Ground-state bootstrap of coupled anharmonic modes

On the whole of ℝ⁴, with ħ = 1, H = ½(p_x² + p_y² + p_z² + p_w²) + V and
  V = 0.5x² + 0.5x⁴ + 0.5y² + y⁴ + z² + z⁴ − 0.5w² + w⁴ + x²w² − 0.5xy²z + 2xz.
Bound the ground energy E₀ on both sides.

Bounds, including derived ones, are rounded outwards (lower ones down, upper ones up). Widths, growth factors and percentages come from the printed numbers, and keep two significant digits.

The ground state is invariant under w → −w, y → −y and (x, z) → (−x, −z). The partial derivatives of V are
  V_x = 2x³ + 2xw² − 0.5y²z + x + 2z
  V_y = −xyz + 4y³ + y
  V_z = −0.5xy² + 4z³ + 2x + 2z
  V_w = 2x²w + 4w³ − w
Stationarity, ⟨[H, O]⟩ = 0, gives
  O = xp_x: ⟨p_x²⟩ = 2⟨x⁴⟩ + 2⟨x²w²⟩ − 0.5⟨xy²z⟩ + ⟨x²⟩ + 2⟨xz⟩
  O = yp_y: ⟨p_y²⟩ = −⟨xy²z⟩ + 4⟨y⁴⟩ + ⟨y²⟩
  O = zp_z: ⟨p_z²⟩ = −0.5⟨xy²z⟩ + 4⟨z⁴⟩ + 2⟨xz⟩ + 2⟨z²⟩
  O = wp_w: ⟨p_w²⟩ = 2⟨x²w²⟩ + 4⟨w⁴⟩ − ⟨w²⟩
  O = xp_z − zp_x: −2⟨x³z⟩ − 0.5⟨x²y²⟩ + 4⟨xz³⟩ − 2⟨xzw²⟩ + 0.5⟨y²z²⟩ + 2⟨x²⟩ + ⟨xz⟩ − 2⟨z²⟩ = 0
So E₀ = ⟨ε⟩, with ε = 1.5x⁴ + 3x²w² − 1.5xy²z + 3y⁴ + 3z⁴ + 3w⁴ + x² + 4xz + y² + 2z² − w².

Every state has ⟨O†O⟩ ≥ 0, and the ground state also has ⟨O†[H, O]⟩ ≥ 0, as O cannot lower its energy. For O = ∂_x + W, with a polynomial W, these are ⟨P⟩ ≥ 0 and ⟨N⟩ ≥ 0, where
  P = xV_x + W² − W_x, N = ½V_xx − 2WV_x + 0.5|∇W|², and likewise in the other variables.

From below:
  O = ∂_x + 1.5x + 0.6z: P₁ = 2x⁴ + 2x²w² − 0.5xy²z + 3.25x² + 3.8xz + 0.36z² − 1.5
  O = ∂_y + 1.6y: P₂ = −xy²z + 4y⁴ + 3.56y² − 1.6
  O = ∂_z + 0.6x + 1.7z: P₃ = −0.5xy²z + 4z⁴ + 0.36x² + 4.04xz + 4.89z² − 1.7
  O = ∂_w + 1.2w: P₄ = 2x²w² + 4w⁴ + 0.44w² − 1.2
  ε − 0.5P₁ − 0.5P₂ − 0.5P₃ − 0.5P₄ = 0.5x⁴ + x²w² − 0.5xy²z + y⁴ + z⁴ + w⁴ − 0.805x² + 0.08xz − 0.78y² − 0.625z² − 1.22w² + 3
This equals 2.26 + vᵀGv, where the positive pivots of G's Gaussian elimination show that it is a sum of squares:
  v = (w², z², y², xz, x², 1), G = [1, 0, 0, 0, 0.5, −0.61; 0, 1, 0, 0, −0.1, −0.3125; 0, 0, 1, −0.25, 0, −0.39; 0, 0, −0.25, 0.2, 0, 0.04; 0.5, −0.1, 0, 0, 0.5, −0.4025; −0.61, −0.3125, −0.39, 0.04, −0.4025, 0.74], pivots ≈ 1.0, 1.0, 1.0, 0.14, 0.24, 0.025
Hence E₀ ≥ 2.26.

From above:
  O = ∂_x + 2.3x + 0.1z: N₅ = −9.2x⁴ − 0.4x³z − 9.2x²w² + 2.3xy²z − 0.4xzw² + 0.1y²z² − 1.6x² − 9.4xz − 0.4z² + w² + 3.15
  O = ∂_y + 2.5y: N₆ = 5xy²z − 20y⁴ − 0.5xz + y² + 3.625
  O = ∂_z + 0.1x + 2.8z: N₇ = 0.1x²y² + 2.8xy²z − 0.8xz³ − 22.4z⁴ − 0.4x² − 11.6xz − 5.2z² + 4.925
  O = ∂_w + 2.6w: N₈ = −10.4x²w² − 20.8w⁴ + x² + 11.2w² + 2.88
  −ε − 0.2N₅ − 0.2N₆ − 0.2N₇ − 0.2N₈ = 0.34x⁴ + 0.08x³z − 0.02x²y² + 0.92x²w² − 0.52xy²z + 0.16xz³ + 0.08xzw² + y⁴ − 0.02y²z² + 1.48z⁴ + 1.16w⁴ − 0.8x² + 0.3xz − 1.2y² − 0.88z² − 1.44w² − 2.916
This equals −4.08 + vᵀGv:
  v = (w², z², y², xz, x², 1), G = [1.16, 0, 0, 0.04, 0.46, −0.72; 0, 1.48, −0.01, 0.08, −0.1, −0.44; 0, −0.01, 1, −0.26, −0.01, −0.6; 0.04, 0.08, −0.26, 0.2, 0.04, 0.15; 0.46, −0.1, −0.01, 0.04, 0.34, −0.4; −0.72, −0.44, −0.6, 0.15, −0.4, 1.164], pivots ≈ 1.2, 1.5, 1.0, 0.13, 0.15, 0.033
Hence E₀ ≤ 4.08.

Give weight 1 to x, y, z and w and weight 2 to each momentum. Both conditions, for all O up to a total weight, and stationarity, for products of two such O, form a semidefinite program in the moments. Its least and greatest ⟨H⟩ bound E₀, and its duals are checked exactly. The width between the bounds is relative to the zero-point energy, E₀ − min V ≈ 3.05.

constraints | free moments | lower | upper | width | seconds
⟨V⟩ with position moments only | 19 | −0.0794 | none | — | 0.04
weight 2, without ⟨O†[H, O]⟩ ≥ 0 | 18 | 2.34 | none | — | 0.05
weight 2 (19 operators) | 18 | 2.34 | 3.89 | 0.51 | 0.09
weight 3 (55 operators) | 56 | 2.9619 | 3.040 | 0.026 | 0.3
weight 4 (140 operators) | 138 | 2.967550 | 2.9687 | 3.8×10⁻⁴ | 4
weight 5 (316 operators) | 322 | 2.96758225 | 2.9675842 | 6.4×10⁻⁷ | 77

Trial states give E₀ ≤ 3.034 (Hartree product) and E₀ ≤ 2.96758241 (15 oscillator states a variable). The bootstrap's upper bound passes the first at weight 4.

With constraints left out at weight 3, each bound's distance from the opposite end of the best interval, [2.96758225, 2.96758241], grows by the factor in brackets:

restriction | lower | upper
no O above weight 2 mixes variables | 2.908 (×10) | 3.09 (×1.7)
⟨O†O⟩ only to weight 2 | 2.34 (×110) | 3.89 (×13)
no O of weight 3 acts on z | 2.80 (×29) | 3.27 (×4.2)

The same constraints bound other means. The further columns are uncertified.

mean of | certified at weight 3 | a loose optimum at weight 2, without ⟨O†[H, O]⟩ ≥ 0 | Hartree product state
x² | [0.297, 0.315] | 0.38 | 0.28
y² | [0.2483, 0.2578] | 0.32 | 0.26
z² | [0.244, 0.256] | 0.33 | 0.23
w² | [0.286, 0.312] | 0.42 | 0.30
x²y² | [0.073, 0.090] | 0.12 | 0.072
z²w² | [0.069, 0.089] | 0.14 | 0.071
y²w² | [0.071, 0.091] | 0.13 | 0.078
x⁴ | [0.256, 0.280] | 0.15 | 0.22
p_x² | [0.874, 0.899] | 0.75 | 0.90

The variance of x is at least 0.297, so the dipole sum rule makes its polarizability at least 4 × 0.297² ≥ 0.352. A Gaussian with variances 0.28, 0.25, 0.23 and 0.29 gives E₀ ≤ 3.069, above the best upper bound by 3.3% of the zero-point energy. The harmonic approximation min V + ½Σω, with min V ≈ −0.079 and ω ≈ 0.65, 1.06, 1.27, 2.21, gives 2.516, which is provably too low.